The best order of 6 unequal inverse-square repellers in a linear harmonic trap

6 classical particles move on the x axis: 2 of kind A (charge q = 1, trap energy 0.5x²), 3 of kind B (charge q = 2, trap energy x²) and 1 of kind C (charge q = 6, trap energy 3x²). A pair at distance r adds qq′/r². Find the order in the ground state, and enclose its energy E₀.

Bounds, including the cost of other orders, are rounded outwards (lower ones down, upper ones up), and the closest rival's energy down and its slack up. Percentages come from the printed bounds.

Clusters first. Write each trap energy as kx²/2. The k total 14, so Lagrange's identity bounds the trap energy below by Σ_pairs kk′r²/28, and each pair can be minimized alone.
pair | number | energy | best r | minimum
AA | 1 | (1/28)r² + 1/r² | 2.3 | 0.3780
AB | 6 | (1/14)r² + 2/r² | 2.3 | 0.7559
AC | 2 | (3/14)r² + 6/r² | 2.3 | 2.2678
BB | 3 | (1/7)r² + 4/r² | 2.3 | 1.5119
BC | 3 | (3/7)r² + 12/r² | 2.3 | 4.5356
So E₀ ≥ 27.59. The sum of a triple's three such pair energies has the minimum (certified as below) ABA 2.2039 (×3), ACA 5.2915 (×1), ABB 3.5892 (×6), ACB 8.2784 (×6), BBB 5.5549 (×1), BCB 11.9523 (×3). Each pair lies in 4 triples, and dividing the total by 4 gives E₀ ≥ 31.13. The 15 clusters of 4, divided by 6, give 35.16. The 6 clusters of 5, divided by 4, give 38.40.

In a fixed order each pair energy is convex in x′ − x, so it lies above its tangent at trial positions, a constant force 2qq′/r³. The particles then decouple. With G the net force on one from the others, minimizing kx²/2 − Gx gives E ≥ E_trial − Σ (kx − G)²/(2k) for that whole order. Take ABBCBA at −3.31, −2.17, −1.04, 0.43, 2, 3.17. For each later particle, a row gives the distance, the pair energy and the force on that particle.
A₁ | 1.14, 1.53894, 2.6999 | 2.27, 0.38813, 0.342 | 3.74, 0.42895, 0.2294 | 5.31, 0.07093, 0.0267 | 6.48, 0.02381, 0.0074
B₂ | 1.13, 3.13259, 5.5444 | 2.6, 1.77515, 1.3655 | 4.17, 0.23003, 0.1103 | 5.34, 0.07014, 0.0263
B₃ | 1.47, 5.55324, 7.5554 | 3.04, 0.43283, 0.2848 | 4.21, 0.11284, 0.0536
C₄ | 1.57, 4.86835, 6.2017 | 2.74, 0.79919, 0.5834
B₅ | 1.17, 1.46103, 2.4975
particle | G | kx | slack
A₁ | −3.3054 | −3.31 | 1.06×10⁻⁵
B₂ | −4.3466 | −4.34 | 1.09×10⁻⁵
B₃ | −2.0074 | −2.08 | 0.00132
C₄ | 2.3652 | 2.58 | 0.00384
B₅ | 4.126 | 4 | 0.00397
A₆ | 3.1682 | 3.17 | 1.62×10⁻⁶
The rows' pair energies sum to 2.45076 + 5.20791 + 6.09891 + 5.66754 + 1.46103, and the trap adds 20.84770. The minimum for ABBCBA is therefore in [41.7246, 41.7339].

trial for ABBCBA | lower | upper | gap/E₀
equal spacing 1.3 from −3.45, matched to the equilibrium | 23 | 44 | 50%
equilibrium rounded to 0.1 | 39.9 | 41.9 | 4.8%
equilibrium rounded to 0.01 | 41.7246 | 41.7339 | 0.022%
equilibrium rounded to 0.001 | 41.73294 | 41.73309 | 0.00036%
Measured from the final upper bound, the cluster bounds leave 34%, 25%, 16% and 8.0%.

The closest rival, AABCBB, taken at −3.39, −2.46, −1.47, 0.03, 1.54, 2.78, has the unbalanced forces −0.012, −0.044, 0.119, −0.116, 0.084, −0.061, so it can't go below its energy less its slack, 42.035 − 0.009 = 42.026. Certifying all 30 orders (up to reflection) at their equilibria, in interval arithmetic, took 0.04 s. The table has the lowest 14 and the highest two.
rank | order | spacings | E, at least
1 | ABBCBA | 1.14, 1.13, 1.47, 1.58, 1.17 | 41.73307
2 | AABCBB | 0.93, 0.99, 1.50, 1.51, 1.24 | 42.035
3 | ABACBB | 1.14, 0.95, 1.27, 1.51, 1.23 | 42.302
4 | ABBCAB | 1.14, 1.13, 1.46, 1.34, 1.04 | 42.314
5 | ABCBAB | 1.17, 1.58, 1.45, 0.93, 1.00 | 42.489
6 | ABCABB | 1.17, 1.57, 1.24, 0.91, 1.20 | 42.633
7 | AACBBB | 0.97, 1.42, 1.44, 1.08, 1.20 | 42.693
8 | AABBCB | 0.92, 0.97, 1.07, 1.44, 1.71 | 43.00
9 | BABCAB | 1.00, 0.93, 1.45, 1.33, 1.04 | 43.07
10 | BAACBB | 0.99, 0.76, 1.25, 1.51, 1.23 | 43.11
11 | BACABB | 1.04, 1.33, 1.23, 0.90, 1.20 | 43.22
12 | ABBBCA | 1.12, 1.10, 1.04, 1.43, 1.64 | 43.45
13 | ABBACB | 1.13, 1.10, 0.87, 1.21, 1.71 | 43.45
14 | ABABCB | 1.12, 0.91, 0.88, 1.43, 1.71 | 43.45
29 | BBBAAC | 1.17, 1.03, 0.82, 0.68, 1.19 | 47.71
30 | BBAABC | 1.16, 0.84, 0.67, 0.82, 1.41 | 47.88
The first equilibrium's energy is at most 41.73308. So 41.73307 ≤ E₀ ≤ 41.73308, and the ground state is ABBCBA. Any inequivalent order costs at least 0.30 more, about 0.72% of E₀.